The transverse-field Ising model on a ring of 8 with third-neighbour bonds, at Γ = 4

With Pauli matrices on 8 sites, H = C − Γ Σ Xᵢ and C = Σ J ZᵢZⱼ over 16 bonds:
J = 1 on 1–4, 1–6, 2–5, 2–7, 3–6, 3–8, 4–7, 5–8
J = −1 on 1–2, 1–8, 2–3, 3–4, 4–5, 5–6, 6–7, 7–8
Bound the lowest energy E₀.

Bounds are rounded outwards (lower ones down, upper ones up), and the values g(b) are rounded down before they are summed. Errors come from the printed bounds.

C is least, −8, in 24 configurations, such as {1,2,3,4} down, which frustrates 1–4, 1–8, 4–5, 5–8. So −8 − 8×4 = −40 ≤ E₀ ≤ −32, the energy with every X = 1. Give each site half of its bonds' energy, of size at most ½Σ|J|. Xᵢ anticommutes with that, so E₀ ≥ −8×√(4² + 2²) ≥ −35.778.

No off-diagonal element is positive, so E₀ ≥ min Hψ/ψ over configurations, for any ψ > 0 (Barta). Take ψ = r^(C/2) with r = 0.887. If flipping site i raises C by 2bᵢ, then Hψ/ψ = Σ g(bᵢ) with g(b) = −b/2 − 4×0.887ᵇ, which is at least −4.477 at b = 4, −4.148 at 2, −4 at 0, −4.085 at −2, −4.462 at −4. The worst configuration at each value of C:
C | configurations | down spins of the worst | Hψ/ψ
−8 | 24 | {1,2,3,4} | 4g(4) + 4g(0) ≥ −33.908
−4 | 32 | {1,2} | 6g(2) + 2g(−2) ≥ −33.058
0 | 144 | {1,2,4} | g(4) + 2g(2) + 2g(0) + 2g(−2) + g(−4) ≥ −33.405
4 | 32 | {1,4} | 2g(2) + 6g(−2) ≥ −32.806
8 | 24 | {1,3,4,6} | 4g(0) + 4g(−4) ≥ −33.848
So Barta's bound is E₀ ≥ −33.908.

The eigenvector certifies −33.03458 ≤ E₀ ≤ −33.03457. It has mean X ≈ 0.97, and weight ≈ 0.24 on the 24 minima of C. Optimized Barta and Rayleigh bounds, with sizes counted after symmetry, and errors from that upper end relative to the 1.03457 that it gains below −32:
  log ψ ∝ C (1 parameter): −33.889 (83%) and −33.021 (1.3%)
  a weight per bond (2 parameters): −33.889 (83%) and −33.021 (1.3%)
  + ZᵢZⱼ at distance 2 (4 parameters): −33.098 (6.1%) and −33.03448 (<0.01%)
  + any function of each bᵢ (6 parameters): −33.046 (1.1%) and −33.03456 (<0.01%)
Minimizing ⟨H⟩ subject only to ⟨O†O⟩ ≥ 0 needs no enumeration. It gives −33.064 (2.8%; 13 moments) with O spanned by 1 and single Paulis, −33.064 (2.8%; 24 moments) with bond ZZ too and −33.03478 (0.020%; 109 moments, 0.6 s) with all bond strings.

The two simple lower bounds at other fields, each retuned, with wC shared out among the sites and the rest bounded by C's minimum:
Γ | w | anticommutation ≥ | r | Barta ≥ | E₀ ≤
0.25 | 0.05 | −9.76 | 0.5 | −9.07 | −8.78
1 | 0.3 | −14.93 | 0.697 | −12.95 | −12.05
3 | 0.85 | −28.79 | 0.8553 | −26.43 | −25.40
10 | 1 | −81.59 | 0.9516 | −80.81 | −80.40